Exactly solvable pieces for the SU(6) Heisenberg model on a 1/4-depleted body-centred cubic lattice, J = (1, 2/3, 3/4, 1/2)

SU(6) spins, each with six colours, sit on an infinite body-centred cubic lattice with 1/4 of its sites removed. Its 3D cell has six sites (A1, A2, B, C1, C2, D), and B(−1,0,0) is B shifted by (−1,0,0) cells. Each cell's 16 bonds form four symmetry classes:
class 1, J₁ = 1: A1–B, A1–B(−1,0,0), A1–B(−1,−1,0), A2–B, A2–B(0,−1,0), A2–B(−1,−1,0) (making sheets)
class 2, J₂ = 2/3: A1–C1, A1–C1(−1,0,0), A1–C1(0,1,0), A2–C2, A2–C2(1,0,0), A2–C2(0,−1,0) (making sheets)
class 3, J₃ = 3/4: A1–C2, A2–C1 (making dimers)
class 4, J₄ = 1/2: A1–D(0,1,1), A2–D (making three-site paths)
H = Σ J Pᵢⱼ counts each bond once, and Pᵢⱼ swaps two sites' colours. Bound the ground-state energy per site, e.

Decimal bounds are rounded outwards (lower ones down, upper ones up). Gaps and percentages come from the printed numbers.

Let pₖ be the mean of ⟨P⟩ over class k. The classes have 1, 1, 1/3 and 1/3 bonds per site, so e = p₁ + (2/3)p₂ + (1/4)p₃ + (1/6)p₄. An operator inequality on a small piece, averaged over its symmetry copies, constrains p₁, p₂, p₃ and p₄ in any state. Minimizing e under such constraints gives a lower bound. A piece's sites are numbered as listed. The sum C of all swaps within a set equals Σ (column − row) over the boxes of its Young diagram, which has at most six rows, and subsets' diagrams combine by the Littlewood–Richardson rule. Diagrams are given by row lengths, in the order of the C terms.

Single bonds allow −1 ≤ p₁, p₂, p₃, p₄ ≤ 1, so e ≥ −25/12, with the optimum p = (−1, −1, −1, −1).

Stars.
(a) On the six-arm star {B, A1, A2, A1(1,0,0), A2(0,1,0), A1(1,1,0), A2(1,1,0)}, P₁₂+P₁₃+P₁₄+P₁₅+P₁₆+P₁₇ = C(1…7) − C(2…7) has minimum −5, at [2,1⁵] [2,1⁴] (C = −14, −9), and next −4, for example at [2,2,1³] [2,2,1,1] (C = −9, −5). Its six bonds of class 1 give 6p₁ ≥ −5, which the last optimum's −6 violates.
(b) On the seven-arm star {A1, B, C1, C2, B(−1,0,0), C1(−1,0,0), C1(0,1,0), B(−1,−1,0)}, P₁₂+P₁₃+P₁₄+P₁₅+P₁₆+P₁₇+P₁₈ = C(1…8) − C(2…8) has minimum −5, at [2,2,1⁴] [2,2,1³] (C = −14, −9) and [3,1⁵] [3,1⁴] (C = −12, −7), and next −4, for example at [2³,1,1] [2³,1] (C = −10, −6). Its bonds 1–2, 1–5, 1–8 (class 1), 1–3, 1–6, 1–7 (class 2) and 1–4 (class 3) give 3p₁ + 3p₂ + p₃ ≥ −5, which the last optimum's −7 violates.
(c) On the eight-arm star {A1, B, C1, C2, B(−1,0,0), C1(−1,0,0), C1(0,1,0), B(−1,−1,0), D(0,1,1)}, P₁₂+P₁₃+P₁₄+P₁₅+P₁₆+P₁₇+P₁₈+P₁₉ = C(1…9) − C(2…9) has minimum −5, at [2³,1³] [2³,1,1] (C = −15, −10), [3,2,1⁴] [3,2,1³] (C = −12, −7) and [4,1⁵] [4,1⁴] (C = −9, −4), and next −4. Its bonds 1–2, 1–5, 1–8 (class 1), 1–3, 1–6, 1–7 (class 2), 1–4 (class 3) and 1–9 (class 4) give 3p₁ + 3p₂ + p₃ + p₄ ≥ −5, which the last optimum's −8 violates.
By p₃ ≥ −1, (a), (b) and (c), e = (1/36)p₃ + (1/18)(6p₁) + (1/18)(3p₁ + 3p₂ + p₃) + (1/6)(3p₁ + 3p₂ + p₃ + p₄) ≥ −1/36 − 5/18 − 5/18 − 5/6 = −17/12, now at p = (−5/6, −1/2, −1, 0).

Complete multipartite pieces gain nothing, as p = (−5/6, −1/2, −1, 0) still satisfies all 7 inequalities kept for these pieces, which aren't listed here.

Trial states give upper bounds.
A group of n sites, antisymmetrized in n colours, has P = −1 inside. Between groups of n and m sites with s colours in common, ⟨P⟩ = s/(nm).
Colour {A1, B, C2, A2(0,1,0), C1(0,1,0)} with 1,2,3,4,5, {A2, C1, A1(0,−1,0), B(0,−1,0), C2(0,−1,0)} with 2,3,4,5,6, {D} with 1 and {D(0,0,1)} with 1, and repeat by (1,2,0), (1,0,0) and (0,1,1). Then p₁ = (4 × (−1) + 4 × 4/25 + 4 × 1/5)/12 = −16/75, p₂ = (4 × (−1) + 8 × 4/25)/12 = −17/75, p₃ = −1 and p₄ = (2 × 0 + 2 × 1/5)/4 = 1/10, so e ≤ −269/450 < −0.5977.
Colour {A1, A2, B, C1, C2, D} with 1,2,3,4,5,6, and repeat in every cell. Then p₁ = (2 × (−1) + 4 × 1/6)/6 = −2/9, p₂ = (2 × (−1) + 4 × 1/6)/6 = −2/9, p₃ = −1 and p₄ = (−1 + 1/6)/2 = −5/12, so e ≤ −149/216 < −0.6898.
Random colours have e = 25/72, and the second state gains 28/27 on that.

Each row keeps the pieces above it, except in the last column. Gaps run from the exact fractions above to the −149/216 of the second state, relative to that gain.
pieces added | inequalities kept for these pieces (the strongest for each left side) | e ≥ | gap | e ≥ from these and single bonds
single bonds | 8 | −2.0834 | 134% | −2.0834
stars | 37 | −1.4167 | 70% | −1.4167
complete multipartite pieces | 7 | −1.4167 | 70% | −2.0834
Of the inequalities kept in all rows together, 41 aren't printed above, as no bound in the table needs them.

So −1.4167 ≤ e ≤ −0.6898. The second state leaves slack 0 in p₃ ≥ −1, 11/3 in (a), 8/3 in (b) and 9/4 in (c). Multiplied by 1/36, 1/18, 1/18 and 1/6, that is 0%, 28%, 20% and 52% of the gap of 157/216. With e ≤ −149/216, the inequalities above force −0.834 ≤ p₁ ≤ 0.394; p₂ ≤ 0.841.

With unweighted pieces alone, the bound depends on the number of colours as follows:
colours | inequalities that decide | e ≥
2 | 3p₁ + p₃ + p₄ ≥ −1 (five-arm star); 6p₁ ≥ −1 (six-arm star); 3p₁ + 3p₂ + p₃ ≥ −1 (seven-arm star); 3p₁ + 3p₂ + p₃ + p₄ ≥ −1 (eight-arm star) | −7/24
3 | 3p₁ + p₃ + p₄ ≥ −2 (five-arm star); 6p₁ ≥ −2 (six-arm star); 3p₁ + 3p₂ + p₃ ≥ −2 (seven-arm star); 3p₁ + 3p₂ + p₃ + p₄ ≥ −2 (eight-arm star) | −7/12
4 | 6p₁ ≥ −3 (six-arm star); 3p₁ + 3p₂ + p₃ ≥ −3 (seven-arm star); 3p₁ + 3p₂ + p₃ + p₄ ≥ −3 (eight-arm star); 4p₁ + 2p₂ + 2p₃ ≥ −4 (complete bipartite graph of 2 + 4 sites) | −41/48
5 | p₃ ≥ −1 (bond); 6p₁ ≥ −4 (six-arm star); 3p₁ + 3p₂ + p₃ ≥ −4 (seven-arm star); 3p₁ + 3p₂ + p₃ + p₄ ≥ −4 (eight-arm star) | −41/36
6 | p₃ ≥ −1 (bond); 6p₁ ≥ −5 (six-arm star); 3p₁ + 3p₂ + p₃ ≥ −5 (seven-arm star); 3p₁ + 3p₂ + p₃ + p₄ ≥ −5 (eight-arm star) | −17/12
8 | p₁ ≥ −1 (bond); p₂ ≥ −1 (bond); p₃ ≥ −1 (bond); 3p₁ + 3p₂ + p₃ + p₄ ≥ −7 (eight-arm star) | −23/12